Two-photon Rabi model: sixth level of a sector

A doublet (σz = ±1, σ₊ = σ₋† = |↑⟩⟨↓|) couples to an untruncated oscillator a. In units of a's quantum,
H = a†a + 1.5σz + 0.2(a² + a†²)(σ₊ + σ₋).
Enclose the sixth-lowest eigenvalue E among the states that H connects to |0,↓⟩ (no quanta).

Bounds are rounded outwards (lower ones down, upper ones up). Gaps come from the printed numbers.

a²σ₊ annihilates |0,↓⟩, and a†²σ₊ and a†²σ₋ alternately generate |0,↓⟩, |2,↑⟩, |4,↓⟩, |6,↑⟩, |8,↓⟩, …. In this chain d(n) = ⟨n|H|n⟩ and β(n) = ⟨n−1|H|n⟩², counting sites from 0.
|4j,↓⟩: d(2j) = 4j − 1.5, β(2j) = 0.04(4j)(4j−1).
|4j+2,↑⟩: d(2j+1) = (4j+2) + 1.5 = 4j + 3.5, β(2j+1) = 0.04(4j+2)(4j+1).
Thus d = −1.5, 3.5, 2.5, 7.5, 6.5, 11.5, 10.5, 15.5, … and β = 0, 0.08, 0.48, 1.2, 2.24, 3.6, 5.28, 7.28, ….

For any weight q > 0, a link can lower the energy by at most qψ(n)² + (β/q)ψ(n−1)², by a completed square. So H ≥ diag R, with R(n) = d(n) − q(n) − β(n+1)/q(n+1) and q(0) = 0. For the tail, q(2j) = 0.25(4j) and q(2j+1) = 0.4(4j+2) give
R(2j) = 4j − 1.5 − 0.25(4j) − 0.1(4j+1) = 2.6j − 1.6,
R(2j+1) = 4j + 3.5 − 0.4(4j+2) − 0.16(4j+3) = 1.76j + 2.22.
Beyond site 12, R(n) ≥ R(13) = 12.78 ≥ x = 8.746, so there the pivots of H − x, eliminated inwards by p(n) = d(n) − x − β(n+1)/p(n+1), are at least q(n). From q(13) = 10.4, rounding down:
p(12): 13.754 − 26/10.4 → 11.254
p(11): 14.754 − 22.08/11.254 → 12.792
p(10): 9.754 − 18.48/12.792 → 8.309
p(9): 10.754 − 15.2/8.309 → 8.924
p(8): 5.754 − 12.24/8.924 → 4.382
p(7): 6.754 − 9.6/4.382 → 4.563
p(6): 1.754 − 7.28/4.563 → 0.158
p(5): 2.754 − 5.28/0.158 → −30.664
p(4): −2.246 + 3.6/30.664 → −2.129
p(3): −1.246 + 2.24/2.129 → −0.194
p(2): −6.246 + 1.2/0.194 → −0.061
p(1): −5.246 + 0.48/0.061 → 2.622
p(0): −10.246 − 0.08/2.622 → −10.277
With five negative pivots, Sylvester's law of inertia allows at most five levels below x, so E ≥ 8.746.

Cutting the chain after site 12 can only raise each level (Ritz). At x = 8.748, rounding up:
p(12): 13.752 → 13.752
p(11): 14.752 − 22.08/13.752 → 13.147
p(10): 9.752 − 18.48/13.147 → 8.347
p(9): 10.752 − 15.2/8.347 → 8.931
p(8): 5.752 − 12.24/8.931 → 4.382
p(7): 6.752 − 9.6/4.382 → 4.562
p(6): 1.752 − 7.28/4.562 → 0.157
p(5): 2.752 − 5.28/0.157 → −30.878
p(4): −2.248 + 3.6/30.878 → −2.131
p(3): −1.248 + 2.24/2.131 → −0.196
p(2): −6.248 + 1.2/0.196 → −0.125
p(1): −5.248 + 0.48/0.125 → −1.408
p(0): −10.248 + 0.08/1.408 → −10.191
Six are negative, so E < 8.748.

Likewise, with more digits and enough sites to converge, for levels 1 to 7:
level | uncoupled | lower | upper
1 | −1.5 | −1.5164 | −1.5163
2 | 2.5 | 1.9542 | 1.9543
3 | 3.5 | 3.7912 | 3.7913
4 | 6.5 | 5.0655 | 5.0656
5 | 7.5 | 7.8015 | 7.8016
6 | 10.5 | 8.7467 | 8.7468
7 | 11.5 | 10.9389 | 10.9390
Levels 5 and 6 stay at least 0.945 apart.

Levels 5 to 7 have the mean spacing D ≈ 1.57. Each row is a separate certificate, whose pivots keep more digits than the worked ones.
last site kept | lower (pivots) | upper (chain cut there) | gap/D | time
5 | 6.20 (tail) | 12.20 | 3.8 | 5 ms
6 | 7.50 (tail) | 9.35 | 1.2 | 3 ms
8 | 8.735 | 8.781 | 0.029 | 4 ms
10 | 8.7459 | 8.7481 | 0.0014 | 4 ms
13 | 8.7467628 | 8.7467704 | 4.8e-6 | 5 ms
15 | 8.746767536 | 8.746767619 | 5.3e-8 | 5 ms
(tail): set by the least R further out.

The uncertified eigenvector's largest weights are 46% on |6,↑⟩, 23% on |8,↓⟩ and 19% on |12,↓⟩, with ⟨a†a⟩ ≈ 8.47 and ⟨σz⟩ ≈ 0.072.